A local energy with a node for a well between two plateaus

(a) A particle on the line has H = −d²/dx² + V with V = 36 tanh⁴x + (1/2) tanh x (ħ²/2m = 1). E₀ < E₁ < … are its levels. Bound the excited level E₁.
(b) As in (a), with V = 36 tanh⁴x + 4 tanh x.
(c) As in (a), with V = 36 tanh⁴x + 9 tanh x.

Bounds are rounded outwards (lower ones down, upper ones up). Gaps and percentages come from the rounded numbers as printed.

(a) Put t = tanh x ∈ (−1, 1), so that t′ = 1 − t² and V = 36t⁴ + t/2, which tends to 71/2 on the left and 73/2 on the right.

Let ξ = P exp(−∫W dx) have one node. States that vanish at ξ's node form a subspace of codimension one, on which Barta's argument works on each side, so E₁ ≥ inf U with U = Hξ/ξ = V + W′ − W² + (2WP′ − P″)/P. W is chosen to cancel the pole, and primes mean d/dx.

Take P = t and W = 17t/5. Then
  2WP′ − P″ = 44t/5 − 44t³/5 = (44/5 − 44t²/5)t
  V + W′ − W² = 36t⁴ − 374t²/25 + t/2 + 17/5
  U = 36t⁴ − 594t²/25 + t/2 + 61/5
  U − 63/8 = 36t⁴ − 594t²/25 + t/2 + 173/40 = 36(t² − 1/3)² + (6/25)(t + 25/24)² + 31/480 ≥ 0
so E₁ ≥ 63/8 > 7.87.

Upper bound. The eigenvalues of H on any two-dimensional subspace, its Ritz values, lie above E₀ and E₁ in turn. Take φ = sech⁴x and the orthogonal χ = tφ. Matrix elements are taken as (g, Hh) = ∫(g′h′ + Vgh). Averaging over the normalized φ², (n + 8)⟨tⁿ⁺¹⟩ = n⟨tⁿ⁻¹⟩, so ⟨t⟩ = 0, ⟨t²⟩ = 1/9, ⟨t³⟩ = 0, ⟨t⁴⟩ = 1/33, ⟨t⁵⟩ = 0 and ⟨t⁶⟩ = 5/429. Then
  (φ, Hφ) = ⟨36t⁴ + 16t² + t/2⟩ = 12/11 + 16/9 = 284/99
  (φ, Hχ) = ⟨36t⁵ + 20t³ + t²/2 − 4t⟩ = 1/18
  (χ, Hχ) = ⟨36t⁶ + 25t⁴ + t³/2 − 10t² + 1⟩ = 60/143 + 25/33 − 10/9 + 1 = 1372/1287
  ‖χ‖² = ⟨t²⟩ = 1/9
The Ritz values solve (E − 284/99)(E − 1372/143) = 1/36, so E₀ ≤ 8020/1287 − √((4328/1287)² + 1/36) < 2.87 and E₁ ≤ 8020/1287 + √((4328/1287)² + 1/36) < 9.60.

So 7.87 ≤ E₁ ≤ 9.60, a gap of 26% of the spacing E₁ − E₀ (6.66). Numerically (uncertified) E₁ ≈ 9.487. On the same scale the lower bound misses it by 24%, and the upper by 1.7%.

(b) Put t = tanh x ∈ (−1, 1), so that t′ = 1 − t² and V = 36t⁴ + 4t, which tends to 32 on the left and 40 on the right.

Take P = t + 1/6 and W = 3t + 2/3. Then
  2WP′ − P″ = −8t³ − 4t²/3 + 8t + 4/3 = (8 − 8t²)(t + 1/6)
  V + W′ − W² = 36t⁴ − 12t² + 23/9
  U = 36t⁴ − 20t² + 95/9
  U − 70/9 = 36t⁴ − 20t² + 25/9 = 36(t² − 5/18)² ≥ 0
so E₁ ≥ 70/9 > 7.77.

Upper bound. Take φ = e^(−x/2) sech⁴x and the orthogonal χ = (t + 1/8)φ. Averaging over the normalized φ², (n + 8)⟨tⁿ⁺¹⟩ = n⟨tⁿ⁻¹⟩ − ⟨tⁿ⟩, so ⟨t⟩ = −1/8, ⟨t²⟩ = 1/8, ⟨t³⟩ = −3/80, ⟨t⁴⟩ = 3/80, ⟨t⁵⟩ = −1/64 and ⟨t⁶⟩ = 1/64. Then
  (φ, Hφ) = ⟨36t⁴ + 16t² + 8t + 1/4⟩ = 27/20 + 2 − 1 + 1/4 = 13/5
  (φ, Hχ) = ⟨36t⁵ + 9t⁴/2 + 20t³ + 21t²/2 − 11t/4 − 15/32⟩ = −9/16 + 27/160 − 3/4 + 21/16 + 11/32 − 15/32 = 7/160
  (χ, Hχ) = ⟨36t⁶ + 9t⁵ + 409t⁴/16 + 14t³ − 59t²/8 − 29t/16 + 225/256⟩ = 9/16 − 9/64 + 1227/1280 − 21/40 − 59/64 + 29/128 + 225/256 = 133/128
  ‖χ‖² = ⟨t² + t/4 + 1/64⟩ = 1/8 − 1/32 + 1/64 = 7/64
The Ritz values solve (E − 13/5)(E − 19/2) = 7/400, so E₀ ≤ 121/20 − √((69/20)² + 7/400) = 121/20 − √298/5 < 2.60 and E₁ ≤ 121/20 + √((69/20)² + 7/400) = 121/20 + √298/5 < 9.51.

So 7.77 ≤ E₁ ≤ 9.51, a gap of 25% of the spacing E₁ − E₀ (6.84). Numerically (uncertified) E₁ ≈ 9.391. On the same scale the lower bound misses it by 24%, and the upper by 1.7%.

(c) Put t = tanh x ∈ (−1, 1), so that t′ = 1 − t² and V = 36t⁴ + 9t, which tends to 27 on the left and 45 on the right.

Take P = t + 1/4 and W = 7t/2 + 9/8. Then
  2WP′ − P″ = −9t³ − 9t²/4 + 9t + 9/4 = (9 − 9t²)(t + 1/4)
  V + W′ − W² = 36t⁴ − 63t²/4 + 9t/8 + 143/64
  U = 36t⁴ − 99t²/4 + 9t/8 + 719/64
  U − 6 = 36t⁴ − 99t²/4 + 9t/8 + 335/64 = 36(t² − 3/8)² + (9/4)(t + 1/4)² + 1/32 ≥ 0
so E₁ ≥ 6.

Upper bound. Take φ = e^(−x) sech⁴x and the orthogonal χ = (t + 1/4)φ. Averaging over the normalized φ², (n + 8)⟨tⁿ⁺¹⟩ = n⟨tⁿ⁻¹⟩ − 2⟨tⁿ⟩, so ⟨t⟩ = −1/4, ⟨t²⟩ = 1/6, ⟨t³⟩ = −1/12, ⟨t⁴⟩ = 2/33, ⟨t⁵⟩ = −5/132 and ⟨t⁶⟩ = 25/858. Then
  (φ, Hφ) = ⟨36t⁴ + 16t² + 17t + 1⟩ = 24/11 + 8/3 − 17/4 + 1 = 211/132
  (φ, Hχ) = ⟨36t⁵ + 9t⁴ + 20t³ + 22t² + 5t/4 − 3/4⟩ = −15/11 + 6/11 − 5/3 + 11/3 − 5/16 − 3/4 = 21/176
  (χ, Hχ) = ⟨36t⁶ + 18t⁵ + 109t⁴/4 + 29t³ + t² − 39t/16 + 9/16⟩ = 150/143 − 15/22 + 109/66 − 29/12 + 1/6 + 39/64 + 9/16 = 25823/27456
  ‖χ‖² = ⟨t² + t/2 + 1/16⟩ = 1/6 − 1/8 + 1/16 = 5/48
The Ritz values solve (E − 211/132)(E − 25823/2860) = 1323/9680, so E₀ ≤ 11398/2145 − √((31877/8580)² + 1323/9680) < 1.59 and E₁ ≤ 11398/2145 + √((31877/8580)² + 1323/9680) < 9.05.

So 6.00 ≤ E₁ ≤ 9.05, a gap of 41% of the spacing E₁ − E₀ (7.43). Numerically (uncertified) E₁ ≈ 8.912. On the same scale the lower bound misses it by 39%, and the upper by 1.9%.